Classical spins with Dzyaloshinskii–Moriya terms on the lattice of corner-sharing octahedra, with J₁, D₁ and J₂

The infinite lattice of corner-sharing octahedra consists of the integer points (x, y, z) with exactly one odd coordinate, with metric R² = x² + y² + z². Each site has a classical unit vector S in three dimensions, and each pair of class 1 has the energy J₁ S·S′ + D₁ n·(S×S′) and each pair of class 2 has the energy J₂ S·S′. For the separation (x, y, z) from S to S′, n is the shortest integer vector along it.

class | R² | example | pairs per site
1 | 2 | (1,0,0) to (0,1,0) | 4
2 | 4 | (0,1,0) to (2,1,0), ends share 2 class-1 neighbours | 2

Bound the ground-state energy per site, E₀, for (J₁, D₁, J₂) = (−1, −5, 2), (5, −4, −3), (1, 2, −3) and (−4, 3, 2).

Decimal bounds are rounded outwards (lower ones down, upper ones up). Gaps come from the printed bounds.

The Luttinger–Tisza method relaxes |S| = 1 on every site to ⟨|S|²⟩ = 1 on average. The energy is then a quadratic form in Fourier modes, so E₀ ≥ min λ(k), where λ is the lowest eigenvalue of Λ = ½ Σ M e^(ik·r), summed over the separations r from one sublattice to another, with M the matrix of a bond S·MS′. Here k·r = ux + vy + wz, and the sublattices are those of (0,0,1), (0,1,0) and (1,0,0). The nonzero upper entries are
Λ(1x,1x) = Λ(1y,1y) = Λ(1z,1z) = J₂(cos 2u + cos 2v)
Λ(1x,2x) = Λ(1y,2y) = Λ(1z,2z) = 2J₁ cos v cos w
Λ(1x,2y) = 2D₁ i cos v sin w
Λ(1x,2z) = −2D₁ i sin v cos w
Λ(1x,3x) = Λ(1y,3y) = Λ(1z,3z) = 2J₁ cos u cos w
Λ(1x,3y) = 2D₁ i cos u sin w
Λ(1y,2x) = −2D₁ i cos v sin w
Λ(1y,3x) = −2D₁ i cos u sin w
Λ(1y,3z) = 2D₁ i sin u cos w
Λ(1z,2x) = 2D₁ i sin v cos w
Λ(1z,3y) = −2D₁ i sin u cos w
Λ(2x,2x) = Λ(2y,2y) = Λ(2z,2z) = J₂(cos 2u + cos 2w)
Λ(2x,3x) = Λ(2y,3y) = Λ(2z,3z) = 2J₁ cos u cos v
Λ(2x,3z) = −2D₁ i cos u sin v
Λ(2y,3z) = 2D₁ i sin u cos v
Λ(2z,3x) = 2D₁ i cos u sin v
Λ(2z,3y) = −2D₁ i sin u cos v
Λ(3x,3x) = Λ(3y,3y) = Λ(3z,3z) = J₂(cos 2v + cos 2w)

Symmetric points of the zone, with some exact eigenvalues, are:
k₁ = (0°, 0°, 0°): 2J₂ − 2J₁ (×6), 4J₁ + 2J₂ (×3)
k₂ = (90°, 0°, 0°): −2J₁ (×3), 2J₁, 2J₂, and four more
k₃ = (90°, 90°, 0°): 0 (×3), and six more
k₄ = (90°, 90°, 90°): −2J₂ (×9)

For (−1, −5, 2), the largest singular value of M is √51 in class 1 and 2 in class 2, so term by term E₀ ≥ −4·√51 − 2·2 ≥ −32.57.
In floating point, λ = 0, −13.4568, −16.2829, −4 at the symmetric points. The least found is −16.2829, at k₃. A grid of N steps along each reciprocal period misses at most B(2π/N)²/8, where B sums bounds on Λ's second derivatives in those phases. With B = 51/2, the grids N = 8, 64, 8192 (refined only where needed, in interval arithmetic) each have the least λ = −16.28286, and so prove E₀ ≥ −18.3, −16.314, −16.2829, in 6 s.
Noncoplanar spins, optimized in the 12-site cell with periods (2,2,2), (2,−2,2), (−2,2,2) (directions not listed), have energies per site, coupling by coupling, of (0, −14.0020, −2.2808) and E ≤ −16.2828. So −16.2829 ≤ E₀ ≤ −16.2828. Relative to the size of the upper bound, the gaps were 100.03% (terms) and 0.00061% (Luttinger–Tisza, all from the grid and rounding).

For (5, −4, −3), the largest singular value of M is √57 in class 1 and 3 in class 2, so term by term E₀ ≥ −4·√57 − 2·3 ≥ −36.20.
Here λ = −16, −11.8564, −8.7047, 6 at the symmetric points. The least found is −19.0716, at k = (32.4°, 0°, 0°). With B = 33, the grids N = 8, 64, 8192 have the least λ = −18.7864, −19.0665, −19.07159, and so prove E₀ ≥ −21.4, −19.107, −19.0716, in 4 s. The eigenvector there would need |S|² = (0.52, 0.52, 1.96) on the sublattices.
Noncoplanar spins, optimized in the 12-site cell with periods (2,0,0), (0,2,0), (0,0,8) (directions not listed), have energies (−7.8011, −4.1736, −5.3876) and E ≤ −17.3623. So −19.0716 ≤ E₀ ≤ −17.3623. The gaps were 108% (terms) and 9.8% (Luttinger–Tisza).

For (1, 2, −3), the largest singular value of M is 3 in class 1 and 3 in class 2, so term by term E₀ ≥ −4·3 − 2·3 = −18.
Here λ = −8, −8.9282, −3.4031, 6 at the symmetric points. The least found is −10, at k = (45°, 0°, 0°). With B = 33/2, the grids N = 8, 64, 8192 each have the least λ = −10, and so prove E₀ ≥ −11.3, −10.020, −10.0001, in 4 s. The eigenvector there would need |S|² = (0.46, 0.46, 2.08) on the sublattices.
Noncoplanar spins, optimized in the 12-site cell with periods (2,0,0), (0,2,0), (0,0,8) (directions not listed), have energies (−1.4966, −2.2856, −5.2654) and E ≤ −9.0476. So −10.0001 ≤ E₀ ≤ −9.0476. The gaps were 99% (terms) and 11% (Luttinger–Tisza).

For (−4, 3, 2), the largest singular value of M is √34 in class 1 and 2 in class 2, so term by term E₀ ≥ −4·√34 − 2·2 ≥ −27.33.
Here λ = −12, −12.3923, −10.7178, −4 at the symmetric points. The least found is −16.0963, at k = (30.5°, 30.5°, 30.5°). With B = 51/2, the grids N = 8, 64, 8192 have the least λ = −16.0379, −16.0954, −16.09628, and so prove E₀ ≥ −18.1, −16.127, −16.0963, in 40 s.
Coplanar spins at azimuth k·r + φ on the site at r (one φ for each sublattice), with k = (−30°, 30°, 30°), φ = (0°, 0°, 0°), all at polar angle 90° (as whenever none is given), turning right-handedly about (1,−1,−1) and averaged over a common phase, have energies (−12, −6, 2) and E = −16. So −16.0963 ≤ E₀ ≤ −16. The gaps were 71% (terms) and 0.60% (Luttinger–Tisza).